Raising a lower bound with batches of operators: four empty orbitals and two lone pairs of BeO at 2.60 Å

BeO, with its nuclei 2.60 Å apart along z. We keep 4 electrons in 6 localized RHF/cc-pVTZ orbitals, and freeze the other 8. Filled in the mean field: 1 = px(O), 2 = s(Be). Empty: 3 = px(Be), 4 = py(Be), 5 = pz(O), 6 = pz(Be).

Let a_p and b_p remove an up and a down electron from orbital p, and E_pq = a_p†a_q + b_p†b_q. Then H = Σ h_pq E_pq + ½ Σ (pq|rs) (E_pq E_rs − δ_qr E_ps) is defined by these rounded integrals, with h_pq = h_qp and (pq|rs) = (qp|rs) = (rs|pq). Any others are set to zero. That can drop small repulsion integrals, apart from their mean field, which we add to h. With that and the rounding, this H is only a model of the active space. Energies are in millihartree.
h11 = −1789, h22 = −1144, h33 = −896, h44 = −896, h55 = −1736, h66 = −934, h13 = 35, h25 = 228, h26 = −111, h56 = 16
(11|11) = 784, (11|22) = 237, (11|33) = 190, (11|44) = 188, (11|55) = 686, (11|66) = 212, (22|22) = 338, (22|33) = 334, (22|44) = 334, (22|55) = 258, (22|66) = 341, (33|33) = 364, (33|44) = 326, (33|55) = 206, (33|66) = 329, (44|44) = 364, (44|55) = 206, (44|66) = 329, (55|55) = 738, (55|66) = 230, (66|66) = 371
(12|12) = 4, (13|13) = 3, (15|15) = 38, (16|16) = 2, (23|23) = 67, (24|24) = 67, (25|25) = 51, (26|26) = 72, (34|34) = 19, (35|35) = 7, (36|36) = 20, (45|45) = 7, (46|46) = 20, (56|56) = 6
(11|13) = −37, (11|25) = −132, (11|26) = 48, (11|56) = 24, (22|13) = 3, (22|25) = 25, (22|26) = 14, (22|56) = 3, (33|13) = 7, (33|25) = 42, (33|26) = 3, (44|13) = 5, (44|25) = 42, (44|26) = 3, (55|13) = −30, (55|25) = −140, (55|26) = 47, (55|56) = 26, (66|13) = 5, (66|25) = 33, (66|26) = −2, (66|56) = −2
(12|15) = −10, (12|23) = 4, (12|35) = 2, (12|36) = 2, (13|25) = 9, (15|35) = −3, (16|23) = 3, (16|36) = 2, (23|35) = 22, (24|45) = 22, (25|26) = −13, (25|56) = −6, (26|56) = 16

E₀ is the lowest energy of this finite-basis H for 4 electrons with total spin 0. ⟨H⟩ is linear in the moments γ_pq = ⟨E_pq⟩ and Γ(pq|rs) = ⟨E_pq E_rs⟩ − δ_qr γ_ps, the spin-free one- and two-electron reduced density matrices (RDMs). As H is real, we can take the state to be real, with γ_pq = γ_qp and Γ(pq|rs) = Γ(rs|pq) = Γ(qp|sr). Minimizing ⟨H⟩ over all values of the moments that meet a chosen set of necessary conditions is a semidefinite program, and gives a lower bound (the variational 2-RDM method, or bootstrap).

Our operators are the excitations E_pq, the triplet excitations M_pq = √6 b_p†a_q, the singlet pairs S_pq = b_q a_p + b_p a_q, the triplet pairs T_pq = √6 a_q a_p, the hole pairs S† and T†, and c_p = √2 a_p and c†. The square roots only clear fractions. Averaging a state over all directions of its spin leaves γ and Γ unchanged, so we always do so, for trial states too. Then γ and Γ determine the averages of our operators' products.

The N-representability conditions that we impose are:
- Sum rules, two for the number of electrons and one for the total spin: Σ γ_pp = 4, Σ_r Γ(pq|rr) = 3γ_pq and Σ_r Γ(pr|rq) = 0.
- Box bounds: 0 ≤ γ_pp ≤ 2, 0 ≤ Γ(pp|qq) ≤ 4, and any other γ is within ±1 and Γ within ±2.
- ⟨A†A⟩ ≥ 0 for each single operator A above.
- The square O†O has ⟨O†O⟩ ≥ 0 for every real combination O of the operators in a chosen basis, so that their moment matrix ⟨A†B⟩ is positive semidefinite. It has a block for each type of operator, and the constant 1 counts as type E. Complete blocks give the P (S, T), Q (S†, T†) and G (E, M) conditions.

This H is small enough to diagonalize, so we do that first. To make a trial state, we take the main kets of the exact lowest state, and optimize and round their amplitudes. This trial state, which we don't normalize, gives an upper bound. In its kets, pq creates the singlet pair a_p†b_q† + a_q†b_p†, and pp creates a_p†b_p†.
ψ = 20|15 22⟩ + 13|16 25⟩ − 9|16 22⟩ + 7|15 26⟩ + 6|12 55⟩ + 3|12 66⟩ − 3|15 33⟩ − 3|15 44⟩ − 3|15 66⟩ + |12 33⟩ + |12 44⟩
Its energy is U ≈ −3884.397. The orbitals hold 1.00, 1.56, 0.02, 0.02, 0.93 and 0.46 electrons, each rounded separately. By the gap we mean U minus the lower bound, and by a gain or loss a rise or fall of the lower bound. We also solve with complete blocks beforehand, and use that bound and E₀ to judge our progress and decide when to stop.

We start from the 76 operators that come nearest to annihilating ψ, and add 14 by a quick search that, after each solve, takes the candidate with the highest estimated gain per operator. That gives this basis:
Block E: all but the constant, E12, E15, E16, E21, E31, E35, E36, E41, E42, E45, E46, E51, E56, E61, E62 and E65
Block M: all but M11, M12, M22, M31, M32, M35, M36, M41, M45, M46, M51, M52, M55, M61, M62, M65 and M66
Block S: all but S12 and S15
Block S†: S11†, S12†, S15†, S22†, S23†, S24†, S25†, S26†, S55†, S56†, S66†
Block T: all but T12, T15, T25 and T26
Block T†: T12†, T15†, T23†, T24†, T25†, T26†
Block c: c3, c4, c6
Block c†: c2†
The bound is then −3977.6.

For a large molecule, one solve for each operator is too slow, so here we add batches of up to 7. A candidate is an operator or small group that would give its block a negative eigenvalue at the minimizer, and its square is that of the lowest eigenvector. In each round we shortlist up to 80 candidates, by cheap estimates that use ψ. Choices are made before rounding, and ties or very near ties are broken arbitrarily. Gains, losses and computed bounds follow from the rounded gaps, so a very small gain or loss shows as zero. Moments, matrix entries, weights and other diagnostics are each rounded from unrounded values, so they can disagree in the last digits, or show as zero when small. Numbers are computed in floating point unless they are called proved. Proved bounds are rounded outwards, and the windows between them come from the printed numbers. By the minimizer we mean the optimal moments, taken near their analytic centre if they aren't unique.

If a square averages to −v at the minimizer, forcing it up to zero should raise the bound by about kv²/2, where k is its stiffness. A new operator often gains more than that, since it allows other squares too. One extra solve gives the stiffness of every square: 1/k = gᵀ(∇²Φ)⁻¹g, where g is the gradient of that average with respect to the independent moments, and Φ = −μ Σ log det is the interior-point solver's barrier, summed over the blocks and scalar inequalities, at the central path's point with μ = gap/200.

Candidates can overlap, if they push the minimizer the same way. With C_ij = g_iᵀ(∇²Φ)⁻¹g_j, the overlap of two is C_ij/√(C_ii C_jj), and a batch's joint estimate is the maximum of w·v − wᵀCw/2 over weights w ≥ 0. We fill batches in several ways: by violation per operator, by estimate per operator, by whatever adds most to the joint estimate per operator, and by estimate within each of the two most promising blocks, if that gives a full batch that is new. To offset the factors √6, we divide the violations in blocks M, T and T† by 3 before comparing them. We then solve again for each batch and keep the best. The gains of single candidates and pairs are shown only for comparison, and the pairs are mostly those with the lowest and highest overlaps.

The dual solution is a certificate: it writes ⟨H⟩ as the bound plus nonnegative terms, such as weighted squares. A term's slack is its value in ψ, so the slacks add up to the gap and show where the bound, or ψ, falls short. In a tight certificate, an operator's square can therefore have a large weight only if the operator nearly annihilates ψ. A certificate's split into squares isn't unique, so squares that we quote in different places can come from different splits.

Round 1. The gap is 93.2.
Terms with most slack, taking at most one from each block: the square of E33 + 0.95 E66 + 0.94 E22 + 0.92 E44 + … with weight 73 has 28; the square of S15† − 0.62 S12† − 0.6 S23† with weight 13 has 13.
The candidates in any of the batches:
add | lowest eigenvector of the enlarged matrix | eigenvalue −v | eigenvector's square in ψ | k | kv²/2 | gain
E12 | 0.7 E53 + 0.7 E12 + 0.3 E32 + 0.2 E23 + … | −1.0 | 0.66 | 11 | 5.5 | 5.2
E15 | 0.7 E23 − 0.7 E15 + 0.04 E63 + 0.04 E32 | −1.8 | 0.51 | 6.8 | 11 | 6.7
E16 | 0.8 E16 + 0.6 E32 + 0.3 E23 − 0.04 E53 + … | −1.7 | 0.90 | 28 | 40 | 10.5
E21 | 0.8 E23 + 0.5 E21 + 0.2 E32 − 0.07 E63 + … | −0.44 | 0.20 | 41 | 4.0 | 3.0
E51 | 0.7 E51 − 0.6 E32 − 0.4 E53 − 0.03 E63 + … | −1.5 | 1.1 | 6.5 | 7.3 | 5.9
E56 | 0.7 E56 + 0.4 E55 − 0.3 E33 + 0.3 E26 + … | −0.63 | 0.19 | 130 | 26 | 26.3
E61 | 0.8 E23 + 0.6 E61 + 0.2 E32 − 0.04 E63 + … | −1.6 | 0.49 | 31 | 40 | 10.9
M11 | 0.7 M56 − 0.6 M11 + 0.3 M26 − 0.3 M33 + … | −1.6 | 0.54 | 11 | 14 | 10.3
M12 | 0.7 M12 + 0.6 M53 − 0.3 M23 + 0.2 M21 + … | −2.6 | 0.78 | 4.4 | 15 | 8.2
M22 | 0.8 M13 − 0.5 M22 − 0.3 M56 − 0.08 M25 + … | −0.91 | 0.36 | 14 | 5.8 | 4.4
M35 | 0.8 M21 + 0.6 M35 − 0.2 M23 + 0.2 M15 + … | −1.7 | 1.2 | 3.9 | 5.6 | 6.0
M55 | 0.6 M55 + 0.6 M13 + 0.4 M56 + 0.3 M26 + … | −1.9 | 0.42 | 5.4 | 10 | 13.7
M62 | 0.8 M13 − 0.6 M62 + 0.2 M26 + 0.03 M25 + … | −2.7 | 1.2 | 0.28 | 1.0 | 7.0
M66 | 0.6 M26 + 0.6 M25 − 0.4 M13 − 0.3 M66 + … | −0.094 | 0.24 | 240 | 1.1 | 1.8
S12 | 0.7 S36 + 0.6 S12 + 0.2 S35 + 0.2 S23 + … | −1.6 | 0.33 | 0.28 | 0.4 | 1.4
S15 | 0.7 S15 + 0.6 S16 − 0.3 S35 + 0.04 S23 + … | −1.6 | 0.30 | 15 | 19 | 17.2
S33† | 0.5 S22† − 0.5 S26† + 0.5 S25† + 0.05 S33† + … | −0.0060 | 0.055 | 41 | <0.1 | 0.1
T25 | 0.7 T13 + 0.7 T25 − 0.2 T56 | −3.1 | 0.69 | 2.2 | 11 | 10.3
Some pairs of them:
one | other | overlap | gain from both
E15 | T25 | 0.92 | 10.5
E16 | E21 | −0.06 | 14.2
E61 | S15 | −0.15 | 27.9
M62 | S12 | 0.96 | 11.5
The batches:
filled by | candidates | sum of estimates | joint estimate | gain
most violated | E15; E16; S12; E61; S15; E51; T25 | 128.7 | 89 | 41.5
highest estimates | E61; E16; E56; S15; M12; M11; E15 | 165 | 92 | 58.5
best joint estimate | E61; S15; T25; E56; M22; E16; S33† | 141.8 | 100 | 57.7
block E only | E61; E16; E56; E15; E51; E12; E21 | 133.8 | 82 | 62.0
block M only | M12; M11; M55; M35; M22; M66; M62 | 52.5 | 35 | 32.0
We keep E12, E15, E16, E21, E51, E56 and E61. The new certificate has E61 in the square of E16 − 0.92 E23 + 0.85 E15 − 0.27 E61 + …, with weight 4.6, and its cross terms with E61 supply 2.3 of the coefficient 6 of Γ(16|23) in ⟨H⟩.

Round 2. The gap is 31.2.
Terms with most slack: the square of E22 − 0.93 E11 + 0.88 E33 + 0.85 E66 + … with weight 54 has 15.
The candidates in any of the batches:
add | eigenvector | −v | in ψ | k | kv²/2 | gain
E62 | 0.5 E52 + 0.5 E13 − 0.5 E26 − 0.4 E62 + … | −0.12 | 0.17 | 0.66 | <0.1 | 2.5
E65 | 0.5 E66 + 0.4 E22 − 0.4 E11 + 0.3 E65 + … | −0.081 | 0.12 | 2.1 | <0.1 | 5.1
M12 | 0.7 M21 + 0.5 M53 + 0.3 M12 − 0.2 M23 + … | −0.19 | 0.25 | 26 | 0.5 | 0.7
M22 | 0.8 M56 − 0.5 M26 − 0.3 M13 + 0.3 M22 + … | −0.10 | 0.19 | 110 | 0.6 | 0.6
M36 | 0.6 M53 + 0.6 M21 + 0.4 M16 − 0.2 M36 + … | −0.030 | 0.13 | 98 | <0.1 | 0.1
M51 | 0.7 M23 − 0.5 M51 − 0.3 M53 − 0.2 M21 + … | −0.46 | 0.40 | 14 | 1.5 | 1.6
M52 | 0.9 M13 − 0.4 M52 − 0.2 M56 + 0.1 M26 + … | −0.28 | 0.27 | 16 | 0.6 | 1.1
M55 | 0.9 M13 + 0.3 M26 + 0.2 M55 − 0.1 M44 + … | −0.035 | 0.076 | 67 | <0.1 | 0.2
M66 | 0.9 M56 − 0.4 M26 − 0.3 M66 + 0.1 M25 + … | −0.12 | 0.15 | 110 | 0.8 | 0.7
S12 | 0.8 S35 + 0.4 S12 + 0.3 S16 + 0.2 S23 + … | −0.29 | 0.15 | 6.0 | 0.3 | 1.9
S16† | 0.7 S15† − 0.6 S12† − 0.3 S16† − 0.2 S23† | −0.14 | 0.34 | 68 | 0.7 | 0.4
S16†, S35† | 0.6 S12† − 0.6 S15† + 0.4 S35† + 0.3 S16† + … | −0.33 | 0.37 | 31 | 1.7 | 1.1
S33† | 0.9 S22† − 0.3 S56† + 0.3 S25† + 0.07 S33† + … | −0.018 | 0.076 | 180 | <0.1 | 0.3
S35† | 0.6 S12† − 0.6 S15† + 0.5 S35† − 0.1 S23† | −0.21 | 0.51 | 30 | 0.7 | 0.6
T25, T26 | 0.8 T26 + 0.6 T25 + 0.2 T13 + 0.04 T56 | −0.14 | 0.27 | 87 | 0.9 | 1.1
Some pairs of them:
one | other | overlap | gain from both
E62 | S12 | −0.92 | 5.8
M51 | S16†, S35† | 0.75 | 1.8
M51 | S35† | 0.83 | 1.6
M66 | S12 | 0.00 | 2.5
The batches:
filled by | candidates | sum of estimates | joint estimate | gain
most violated | S12; S35†; M51; S16†; E62; M52; E65 | 3.8 | 2.4 | 11.9
highest estimates | M51; S16†, S35†; M66; M52; M22; M12 | 5.7 | 2.5 | 3.3
best joint estimate | M51; M66; T25, T26; S16†; M12; S33† | 4.4 | 3.2 | 3.8
block M only | M51; M66; M52; M22; M12; M36; M55 | 4.0 | 2.3 | 3.7
We keep E62, E65, M51, M52, S12, S16† and S35†.

Round 3. The gap is 19.32.
The candidates in any of the batches:
add | eigenvector | −v | in ψ | k | kv²/2 | gain
E31 | 0.4 E55 + 0.4 E56 − 0.4 E66 − 0.2 E31 + … | −0.050 | 0.091 | 510 | 0.64 | 2.09
M11 | 0.7 M26 − 0.4 M56 + 0.4 M13 − 0.3 M11 + … | −0.091 | 0.063 | 56 | 0.23 | 0.34
M12 | 0.6 M53 − 0.5 M16 + 0.5 M21 + 0.3 M12 + … | −0.11 | 0.064 | 38 | 0.23 | 0.26
M32 | 0.6 M53 − 0.6 M23 + 0.5 M21 + 0.08 M32 + … | −0.018 | 0.13 | 120 | 0.02 | 0.06
M35 | 0.9 M16 + 0.3 M15 + 0.2 M35 + 0.2 M53 + … | −0.15 | 0.27 | 21 | 0.24 | 0.31
M55 | 0.6 M56 − 0.6 M13 + 0.3 M55 + 0.3 M52 + … | −0.020 | 0.028 | 53 | 0.01 | 0.03
M61 | 0.8 M53 + 0.4 M61 − 0.3 M51 + 0.3 M23 + … | −0.23 | 0.16 | 15 | 0.40 | 0.80
M65 | 0.9 M13 + 0.3 M65 + 0.2 M56 − 0.1 M33 + … | −0.13 | 0.16 | 8.1 | 0.07 | 0.21
S15 | 0.8 S36 − 0.5 S15 − 0.3 S16 − 0.1 S35 + … | −0.27 | 0.14 | 14 | 0.51 | 1.63
S33† | 0.9 S22† + 0.3 S25† − 0.2 S56† + 0.08 S33† + … | −0.020 | 0.092 | 140 | 0.03 | 0.12
S36† | 0.7 S12† − 0.6 S15† + 0.3 S16† + 0.2 S36† + … | −0.039 | 0.27 | 56 | 0.04 | 0.09
T15 | 0.6 T23 − 0.5 T35 − 0.4 T36 + 0.3 T15 + … | −0.044 | 0.15 | 91 | 0.09 | 0.22
T25 | 0.9 T56 − 0.3 T13 − 0.3 T25 | −0.10 | 0.016 | 140 | 0.70 | 0.49
Some pairs of them:
one | other | overlap | gain from both
M35 | M61 | 0.62 | 0.85
M61 | S15 | 0.80 | 1.75
M65 | S15 | 0.90 | 1.63
M65 | T15 | −0.56 | 0.53
The batches:
filled by | candidates | sum of estimates | joint estimate | gain
most violated | S15; M61; E31; M35; M65; S36†; M12 | 2.13 | 1.1 | 2.81
highest estimates | T25; E31; S15; M61; M12; M11; M35 | 2.95 | 1.7 | 3.09
best joint estimate | T25; S15; T15; E31; S33†; M32; M55 | 2.00 | 2.0 | 3.31
We keep E31, M32, M55, S15, S33†, T15 and T25.

Round 4. The gap is 16.01.
Slack in each block or other part of the certificate, leaving out any that rounds to zero: E 9.9, M 0.9, S 2.9, S† 1.7, T 0.6.
Terms with most slack: the square of E66 + 0.98 E22 + 0.91 E33 − 0.9 E11 + … with weight 75 has 6.8; the square of S26 + 0.51 S66 + 0.41 S33 + 0.4 S25 + … with weight 38 has 1.6.
The candidates in any of the batches:
add | eigenvector | −v | in ψ | k | kv²/2 | gain
E46 | E54 − 0.2 E24 − 0.2 E64 + 0.07 E46 | −0.0018 | 0.011 | 230 | <0.01 | 0.01
M11 | 0.8 M26 + 0.4 M55 − 0.4 M11 + 0.2 M56 + … | −0.17 | 0.11 | 29 | 0.42 | 0.67
M12 | 0.6 M16 − 0.6 M53 + 0.4 M23 − 0.3 M12 + … | −0.054 | 0.034 | 39 | 0.06 | 0.10
M22 | 0.7 M26 + 0.6 M55 + 0.3 M56 + 0.3 M22 + … | −0.032 | 0.11 | 67 | 0.03 | 0.07
M61 | 0.8 M23 − 0.4 M21 − 0.3 M51 + 0.2 M61 + … | −0.051 | 0.093 | 56 | 0.07 | 0.20
M62 | 0.8 M56 − 0.3 M26 + 0.2 M52 + 0.04 M62 + … | −0.0049 | 0.037 | 460 | 0.01 | 0.04
M65 | 0.6 M55 + 0.6 M26 + 0.4 M56 − 0.2 M65 + … | −0.046 | 0.089 | 48 | 0.05 | 0.12
M66 | 0.7 M26 + 0.5 M55 + 0.4 M66 + 0.09 M52 + … | −0.093 | 0.066 | 58 | 0.25 | 0.32
S44† | 0.9 S22† + 0.3 S25† + 0.2 S66† + 0.07 S44† + … | −0.017 | 0.075 | 330 | 0.05 | 0.22
T12 | 0.6 T23 − 0.6 T16 − 0.4 T35 + 0.2 T12 + … | −0.067 | 0.011 | 150 | 0.34 | 0.50
T26 | 0.7 T56 − 0.5 T25 − 0.5 T26 − 0.07 T13 | −0.066 | 0.043 | 240 | 0.52 | 0.69
Some pairs of them:
one | other | overlap | gain from both
M11 | M22 | 0.81 | 0.76
M62 | T26 | 0.08 | 0.74
M65 | M66 | 0.89 | 0.37
M66 | T26 | −0.14 | 1.04
The batches:
filled by | candidates | sum of estimates | joint estimate | gain
most violated | M11; M66; T12; T26; M12; S44†; M61 | 1.71 | 1.3 | 1.98
highest estimates | T26; M11; T12; M66; M61; M12; M65 | 1.71 | 1.2 | 1.81
best joint estimate | T26; M66; T12; S44†; M61; M12; E46 | 1.29 | 1.3 | 1.88
block M only | M11; M66; M61; M12; M65; M22; M62 | 0.89 | 0.53 | 1.16
We keep M11, M12, M61, M66, S44†, T12 and T26.

With 28 operators added, the bound is −3898.43 and the gap is 14.03. We stop here, because little is left to gain in this way.

To judge what completing one block would gain, we can add up kv²/2 over the negative eigenvectors that it would have at the last minimizer:
block | lowest eigenvalue | Σ kv²/2 | gain
E | −0.0010 | <0.01 | 0.00
M | −0.023 | 0.10 | 0.16
S† | −0.0015 | <0.01 | 0.01
T† | 0.14 | 0 | 0.00
Completing every block, which gives all of P, Q and G, would leave a gap of 13.85. Adding the T1 and T2 conditions as well, ⟨O†O + OO†⟩ ≥ 0 for every cubic O, would leave 1.746.

The sum-of-squares certificate for the conditions that we chose, rounded to rational numbers and verified in exact arithmetic, proves E₀ ≥ −3898.44. These are some of its main squares:
weight | operator | slack
82 | E66 + 0.93 E22 + 0.89 E33 + 0.87 E44 + … | 6.6
77 | S44 + 0.2 S22 + 0.14 S25 + 0.06 S66 + … | 0.1
63 | S26 + 0.27 S56 + 0.18 S25 + 0.1 S55 + … | 1.0
62 | S33 + 0.22 S22 + 0.16 S25 + 0.07 S13 + … | 0.2
35 | S66 + 0.23 S22 + 0.16 S56 + 0.15 S25 + … | 0.4
10 | T56 − 0.53 T25 − 0.5 T26 + 0.06 T13 | 0.4
To see why S44 and S22 go together, note that S44|15 44⟩ = S22|15 22⟩. These kets have amplitudes −3 and 20 in ψ, so they cancel in S44 + 0.15 S22. Its square averages to 0.014 in ψ, against 0.049 for S44 alone.
Note that S33|15 33⟩ = S22|15 22⟩. These kets have amplitudes −3 and 20 in ψ, so they cancel in S33 + 0.15 S22. Its square averages to 0.014 in ψ, against 0.049 for S33 alone.
Note that S66|15 66⟩ = S22|15 22⟩. These kets have amplitudes −3 and 20 in ψ, so they cancel in S66 + 0.15 S22. Its square averages to 0.054 in ψ, against 0.089 for S66 alone.

With the trial state, we have proved −3898.44 ≤ E₀ ≤ −3884.39, a window of 14.05. Our earlier diagonalization gave E₀ ≈ −3885.64, so the lower bound is off by 12.80 and the upper by 1.25.